Diffusion coefficient of an exclusion process whose hops depend on four neighbours

Each site of an infinite chain is empty (0) or holds a particle (1). Strings of adjacent sites change at these rates:
001000 ⇌ 000100: 1 both ways
001001 ⇌ 000101: 1 both ways
001011 ⇌ 000111: 1 both ways
011010 ⇌ 010110: 3 both ways
011011 ⇌ 010111: 1 both ways
101000 ⇌ 100100: 1 both ways
101001 ⇌ 100101: 1 both ways
101011 ⇌ 100111: 1 both ways
111000 ⇌ 110100: 1 both ways
111001 ⇌ 110101: 1 both ways
111010 ⇌ 110110: 1 both ways
111011 ⇌ 110111: 1 both ways
In equilibrium the sites are independent, and 0, 1 have probabilities 1/3, 2/3. Particles are conserved, so there is no gap: if nothing else is conserved, hydrodynamics predicts that a wave of small wave number k relaxes at the rate Dk². Bound the Green–Kubo coefficient D.

Bounds are rounded outwards (lower ones down, upper ones up). Percentages come from the printed bounds, and the one after “at least” is rounded down.

The density is 2/3, and the particle number's variance per site is χ = 2/9. By the Varadhan–Spohn formula, Dχ is the infimum of ΣPc(d + δG)². The sum is over the forward moves, of probability P, rate c and particle displacement d, and δG is the change in any weighted count G of local patterns. G = 0 gives Dχ ≤ (2/729) + (4/729) + (8/729) + (8/729)(3) + (16/729) + (4/729) + (8/729) + (16/729) + (8/729) + (16/729) + (16/729) + (32/729) = 154/729, so D ≤ 77/81.

Upper bounds. Let N count a pattern, with * for any site. Scaling one count optimally removes b²/A, where b = ΣPc·d·δG and A = ΣPc·δG². For G = N(1**11) − N(11**1), the flux Pc, in units of 1/59049, splits by (d, δG) as (1, −2): 128, (1, −1): 2640, (1, 0): 8314, (1, 1): 1328, (1, 2): 64. The distinct gains from a pattern of up to 5 sites that contains no 0, alone or less its mirror image:
G | b | A | D ≤
N(1*11) | 8/729 | 568/6561 | 0.9444
N(1**11) | −80/6561 | 0.1431 | 0.9460
N(1*111) | −32/6561 | 544/6561 | 0.9494
N(1*11) − N(11*1) | 16/729 | 736/6561 | 0.9313
N(1**11) − N(11**1) | −160/6561 | 0.08020 | 0.9173
N(1*111) − N(111*1) | −64/6561 | 512/6561 | 0.9452
Together, N(1**11) − N(11**1), N(1*11) − N(11*1) and N(1*111) − N(111*1) have A = [[4736,−1584,2144], [−1584,6624,3264], [2144,3264,4608]]/59049 and b = (−160/6561, 16/729, −64/6561). The weights −A⁻¹b = (−0.0359, −0.421, 0.440) remove b·A⁻¹b, and give D ≤ 0.8937.

Lower bounds. Take other reversible rates a, of either sign, on the same moves, such that forward minus backward rates in a window equal h(window less its last site) − h(window less its first). Then ΣPa·δG = 0 for every G, and Cauchy–Schwarz gives Dχ ≥ (ΣPad)²/Σ(Pa²/c).
With each rule padded to 6 sites, take a = 1 for 001000→000100, 1 for 001001→000101, 1 for 001011→000111, 1 for 011011→010111, 1 for 101000→100100, 1 for 101001→100101, 1 for 101011→100111, 1 for 111000→110100, 1 for 111001→110101, 1 for 111010→110110, 2 for 111011→110111, and otherwise 0. Then h = [**1**] − [**11*] + [**111] + [*1*1*] − [*1*11] − [*11**] + [*111*] − [11*1*] + [111**], where brackets test a pattern. So Dχ ≥ (2/9)²/(226/729), and D ≥ 81/113.

Optimizing over all patterns, or all such rates, within a window:
sites | independent choices of a | D ≥ | D ≤ | seconds
2 | – | – | 0.9507 | <0.01
3 | – | – | 0.9507 | <0.01
4 | – | – | 0.9313 | <0.01
5 | – | – | 0.8937 | 0.01
6 | 2 | 0.7172 | 0.8806 | 0.1
7 | – | – | 0.8788 | 0.1
8 | 4 | 0.8083 | 0.8769 | 0.6
10 | 11 | 0.8573 | – | 1

So 0.8573 ≤ D ≤ 0.8769, a width of 2.2% of the upper bound. The uncorrelated estimate G = 0 is too high by at least 8.4%. With the same rates at other densities (a on 8 sites, G on 7):
density | bound from G = 0 | D ≥ | D ≤
2/11 | 0.8009 | 0.7425 | 0.7507
2/5 | 0.8272 | 0.6668 | 0.7170
6/7 | 0.9951 | 0.9478 | 0.9761
18/19 | 0.9998 | 0.9905 | 0.9967